Gap of a frustration-free condensate with 3 modes

N bosons with annihilators a, b, c have the Hamiltonian H/N, where H = 2B₁†B₁ + B₂†B₂ + B₃†B₃ + 2B₄†B₄ + 2B₅†B₅ + 2B₆†B₆ and
B₁ = ab − bc
B₂ = ab − c²
B₃ = ac − bc
B₄ = b² − bc
B₅ = b² − c²
B₆ = bc − c²
Bound the least nonzero level Δ as N → ∞.

All bounds are rounded outwards (lower ones down, upper ones up). The percentage width comes from the printed bounds.

H is a sum of positive terms hᵢⱼ, one for each pair of particles. On monomials in the creation operators it acts by differentiation, and is an integer matrix. Two particles: H = [[3,0,0,−2,−2], [0,1,0,−1,0], [0,0,8,−2,−4], [−2,−1,−4,7,−4], [−1,0,−4,−2,10]] on ab,ac,b²,bc,c²; and H = 0 on any other pair. So a pair term has norm at most 13.27.

Upper bounds. A condensate φ on which every B vanishes has zero energy. Move one boson to an eigenvector of the weighted sum of ∇B∇Bᵀ/|φ|². That state is an eigenstate of H/N up to an error of order 1/√N, so each nonzero eigenvalue x is at least Δ. For example, by amplitudes a:b:c,
1:0:0 has [[0,0,0], [0,3,0], [0,0,1]], x(x − 1)(x − 3) = 0, so Δ ≤ 1.
1:1:1 has [[4,0,−4], [0,14,−14], [−4,−14,18]]/3, x(3x² − 36x + 56) = 0, so Δ ≤ (18 − 2√39)/3 ≤ 1.837.

Lower bounds. H² sums products of pair terms that coincide (≥ 0), share one particle (T) or are disjoint (R ≥ 0). If T + tR ≥ κH for n particles and some fixed t, averaging over the n-subsets of N particles gives T + tR(n − 3)/(N − 3) ≥ κH(N − 2)/(n − 2). For large N the left side is at most H², so Δ ≥ κ/(n − 2). For n = 3, κ is the least generalized eigenvalue away from the zero mode. On the class of connected states on which H acts:
a²b,a²c,ab²,abc,ac²,b³,b²c,bc²,c³: H = [[6,0,0,−2,−2,0,0,0,0], [0,2,0,−1,0,0,0,0,0], [0,0,14,−2,−4,0,−4,−2,0], [−4,−2,−4,11,−4,0,−2,−4,−6], [−2,0,−4,−2,12,0,0,−2,0], [0,0,0,0,0,24,−4,−4,0], [0,0,−4,−1,0,−12,22,−8,−12], [0,0,−2,−2,−2,−12,−8,24,−12], [0,0,0,−1,0,0,−4,−4,30]], T = [[18,0,0,−14,−10,0,4,12,12], [0,2,0,−5,0,0,2,4,6], [0,0,122,−14,−28,24,−92,−10,84], [−28,−10,−28,76,−16,60,6,−56,−120], [−10,0,−28,−8,46,24,32,−40,24], [0,0,8,10,8,408,−108,−96,96], [4,2,−92,3,32,−324,434,−168,−330], [12,4,−10,−28,−40,−288,−168,486,−396], [4,2,28,−20,8,96,−110,−132,624]], κ = −0.08653
That proves nothing.

Lower bounds on Δ as n grows. Knabe's version uses only the n-particle gap ε and the pair term's norm, and the other columns are κ/(n − 2):
n | largest matrix | gap ε of H ≥ | Knabe (ε − 13.27)/(n − 2) | t = 0 | t = 1 | t = 100 | seconds
3 | 9 | 2.118 | none | fails (≈ −0.087) | fails (≈ −0.087) | fails (≈ −0.087) | 0.02
4 | 14 | 2.92 | none | 0.0164 | 0.125 | 0.654 | 0.03
5 | 20 | 3.736 | none | 0.0874 | 0.282 | 0.848 | 0.03
7 | 35 | 5.532 | none | 0.180 | 0.521 | 0.974 | 0.04
10 | 65 | 8.528 | none | 0.259 | 0.753 | 0.9953 | 0.05
15 | 135 | 13.6 | 0.0253 | 0.325 | 0.885 | 0.9977 | 0.1
25 | 350 | 23.64 | 0.450 | 0.378 | 0.940 | 0.9987 | 0.9

So 0.9987 ≤ Δ ≤ 1, a width of 0.13% of the upper bound. A worst state (uncertified) at n = 25, t = 100 has mean composition 96:≈0:4%, against 100:0:0% for the best condensate above.